Ground state of 20 particles with the Yukawa repulsion exp(−2r)/r on a ring torus

20 identical classical particles lie on the torus (ρ − 1.5)² + z² = 1 (ρ is the distance from the z axis). Each of the 190 pairs adds v = exp(−2r)/r, with r the straight-line distance. Enclose the lowest energy E₀ over all configurations.

Bounds are rounded outwards (lower ones down, upper ones up). Gaps come from the printed bounds.

The tangent in r² at r = 3.63 gives v ≥ 0.00099364 − 6.0709×10⁻⁵r² (rounded outwards). All points lie in a ball of squared radius 6.25, so Σ_pairs r² ≤ 2500, and E₀ ≥ 0.03. A regular 20-gon at ρ = 2.5 has the distances 0.782, 1.545, 2.27, 2.939, 3.536, 4.045, 4.455, 4.755, 4.938, 5. Unrounded, they give v = 0.2675, 0.02944, 0.004702, 0.0009530, 0.0002402, 7.578×10⁻⁵, 3.031×10⁻⁵, 1.558×10⁻⁵, 1.040×10⁻⁵, 9.080×10⁻⁶, so E₀ ≤ 6.06.

The best of 600 numerical descents (point group D2), with its particles grouped by place on the meridian, and with distances and energies from the unrounded positions:
particles | ρ | z | azimuths φ (°) | nearest r | Σv within
2 | 0.993 | 0.862 | 149 329 | 1.625 | 0.0095
2 | 1.77 | 0.963 | 46 226 | 1.641 | 0.0002
2 | 2.115 | 0.788 | 99 279 | 1.597 | 0.0001
4 | 2.37 to 2.47 | 0.24 to 0.49 | 0 140 180 320 | 1.57 to 1.6 | 0.0427
4 | 2.37 to 2.47 | −0.49 to −0.24 | 30 70 210 250 | 1.57 to 1.6 | 0.0427
2 | 2.115 | −0.788 | 111 291 | 1.597 | 0.0001
2 | 1.77 | −0.963 | 164 344 | 1.641 | 0.0002
2 | 0.993 | −0.862 | 61 241 | 1.625 | 0.0095
Pairs between rows add 1.0830. The total, verified and rounded up, gives E₀ ≤ 1.1880.

Let K(x, x′) = Σ_m K_m(s, s′) cos m(φ − φ′), s being the place on the meridian. If each K_m is a positive semidefinite form in a few functions of s, then Σ_ij K, with i = j included, is a sum of squares. Subtracting it and sharing the one-body terms among the pairs gives E₀ ≥ 190 min [v − 2K(x, x′) + W(x) + W(x′)] with W = −K(x, x)/19. With functions adapted to the trial configuration above, a semidefinite program picks K at sampled positions, and the minimum is then bounded rigorously on small cells that cover all positions. Its dual, the relaxed optimum, is a pair distribution that no configuration need have. The table gives its (uncertified) particle count and mean z in zones cut midway between the rows above. Gaps are relative to 20a|v′(a)| = 2.14, with a = 1.60 the median nearest distance.
functions for m = 0, 1, … | relaxed optimum | lower bound | gap | seconds
4 2 1 1 | 0.16 at 0.87, 4.76 at 0.98, 0.06 at 0.83, 5.91 at 0.18, 3.4 at −0.15, 0.06 at −0.84, 5.46 at −0.98, 0.19 at −0.91 | 0.486 | 33% | 5.9
6 3 3 2 1 | 2.38 at 0.94, 1.04 at 0.99, 0.86 at 0.72, 6.11 at 0.38, 5.32 at −0.43, 0.82 at −0.74, 1.38 at −0.99, 2.09 at −0.93 | 0.824 | 17% | 5.5
8 5 5 3 3 2 1 1 | 1.8 at 0.83, 3.12 at 0.97, 1 at 0.75, 4.4 at 0.29, 4.09 at −0.37, 0.66 at −0.83, 3.01 at −0.97, 1.92 at −0.84 | 1.1242 | 3.0% | 7.3
10 9 7 7 5 4 3 3 2 1 1 | 1.75 at 0.84, 2.75 at 0.97, 1.42 at 0.79, 4.18 at 0.29, 3.95 at −0.3, 1.47 at −0.79, 2.62 at −0.97, 1.86 at −0.85 | 1.1720 | 0.75% | 10
13 12 11 11 9 7 6 6 5 4 3 2 2 1 | 1.87 at 0.87, 2.71 at 0.97, 0.87 at 0.8, 4.55 at 0.36, 4.58 at −0.36, 0.78 at −0.8, 2.7 at −0.97, 1.94 at −0.88 | 1.1796 | 0.39% | 27

A harmonic costs nothing on a thin ring where its own sum vanishes. On the trial's first row of 4, the unrounded angles give Σ_ij cos m(φ − φ′) = 0, 9.46, 0, 0.53, 0, 3.81, 0, 13.94, 0, 14.35, 0, 4.38, 0 for m = 1 to 13. Of the best kernel's gap of 0.0084 (with shares from unrounded values), 22% is the trial's Σ_ij K, led by m = 2 (12%) and m = 0 (4%). Passing from sampled positions to whole cells loses 28%, and the rest is pairs above the minimum.

In all, 1.1796 ≤ E₀ ≤ 1.1880, a gap of 0.39% against the tangent's 54%.